An electron and a repulsive charge in a hard sphere with a field gradient

In atomic units and without spin, H = ½p² + 1/r − 9(2z² − x² − y²) in the continuum ball r < 1, with ψ = 0 at its wall. Enclose E, the lowest level with L_z = 2 and odd parity in z. Levels are counted within that sector.

Bounds are rounded outwards (lower ones and floors down, upper ones up). Gaps come from the printed numbers.

Split off U = −9(2z² − x² − y²), which is at least −18 in the ball. The rest separates, and local energies bound its first levels:
level | orbital | at least | with U = −18
1 | 4f | 25.92 | 7.92
2 | 6h | 45.15 | 27.15
3 | 5f | 56.11 | 38.11
4 | 8k | 69.26 | 51.26

Try f = r³(1 − r)Y(3, 2), where Y(ℓ, m) are normalized spherical harmonics with Condon–Shortley signs.
  (2z² − x² − y²)Y(3, 2) = r²[(2√11/11)Y(5, 2)], and ⟨r²⟩ = 15/26.
With ⟨½p²⟩ = 55/2 and ⟨1/r⟩ = 11/8, E ≤ 27.5 + 1.375 ≤ 28.88, and the variance is 381.0. Temple's bound E ≥ ⟨H⟩ − variance/(ρ − ⟨H⟩) needs a floor ρ under level 2 but above ⟨H⟩, and 27.15 is too low.

To raise it, replace U by sU − 18(1 − s), so that every level rises with s. A floor ρ for one level then stays valid at larger s. There, each negative root of (H − ρ)v = μ(H − ρ)²v in a basis gives a floor ρ + 1/μ for one of the levels below (Lehmann). With 56 polynomials, and each s chosen beforehand from their Ritz values:
s | floor used | new floors, from level 1 | seconds, given the matrices
0.7 | 51.26 for level 4 | 20.31, 38.54, 50.70 | 0.004
1 | 50.70 for level 3 | 25.48, 43.35 | 0.003
With ρ = 43.35 as the floor for level 2, the single function f gives about 28.875 − 381.0/14.48, so E ≥ 2. Four orthogonal functions, each normalized, do better:
function | row of H | row of H² | coefficient
r³(1 − r)Y(3, 2) | 28.8750, 11.1890, −3.2682, 0 | 1214.788, 2073.768, −288.085, −132.449 | 100
r³(1 − r)(r − 3/4)Y(3, 2) | 11.1890, 68.7917, −1.7008, −2.5762 | 2073.768, 8783.137, −322.359, −606.060 | −25
r⁵(1 − r)Y(5, 2) | −3.2682, −1.7008, 51.8971, 24.1856 | −288.085, −322.359, 4407.563, 8075.064 | 8
r⁵(1 − r)(r − 13/16)Y(5, 2) | 0, −2.5762, 24.1856, 115.1103 | −132.449, −606.060, 8075.064, 28630.808 | −2
That mixture has ⟨H⟩ ≈ 274001.3089/10693 ≈ 25.6244, ⟨H²⟩ ≈ 7067087.041/10693 ≈ 660.908 and variance 4.30, so 25.38 ≤ E ≤ 25.63.

Lehmann's lower bound is Temple's for the best mixture. Here it and Ritz's upper bound use polynomials in r, x, y and z that vanish at the wall, and Δ ≈ 17.9 is the distance to level 2.
degree | functions | Lehmann from 27.15 | Lehmann from 43.35 | Ritz | gap/Δ | seconds, given the matrices
4 | 1 | no bound | 2 | 29 | 1.5 | 0.004
5 | 2 | 17.4 | 25.36 | 25.96 | 0.034 | 0.004
6 | 4 | 19.1 | 25.37 | 25.66 | 0.016 | 0.004
7 | 6 | 25.15 | 25.483 | 25.494 | 6.1e-4 | 0.005
8 | 9 | 25.29 | 25.4841 | 25.4885 | 2.5e-4 | 0.004
10 | 16 | 25.4834 | 25.485294 | 25.485348 | 3.0e-6 | 0.004
12 | 25 | 25.4853201 | 25.48532667 | 25.48532731 | 3.6e-8 | 0.005

The best function has ⟨2z² − x² − y²⟩ ≈ 0.102 (f has 0), and its largest weights are 0.9755 on Y(3, 2), 0.0243 on Y(5, 2), 1.8e-4 on Y(7, 2) and 6.2e-7 on Y(9, 2) (uncertified).

Scaling the applied field:
factor | steps in s | level 2's floor before | after | lower | upper
0.1 | 0 | 43.35 | 43.35 | 25.9239 | 25.9240
0.3 | 1 | 39.75 | 44.66 | 25.8904 | 25.8905
0.7 | 1 | 32.55 | 42.81 | 25.7163 | 25.7164
1 | 2 | 27.15 | 43.35 | 25.4853 | 25.4854
1.3 | 2 | 21.75 | 42.73 | 25.1614 | 25.1615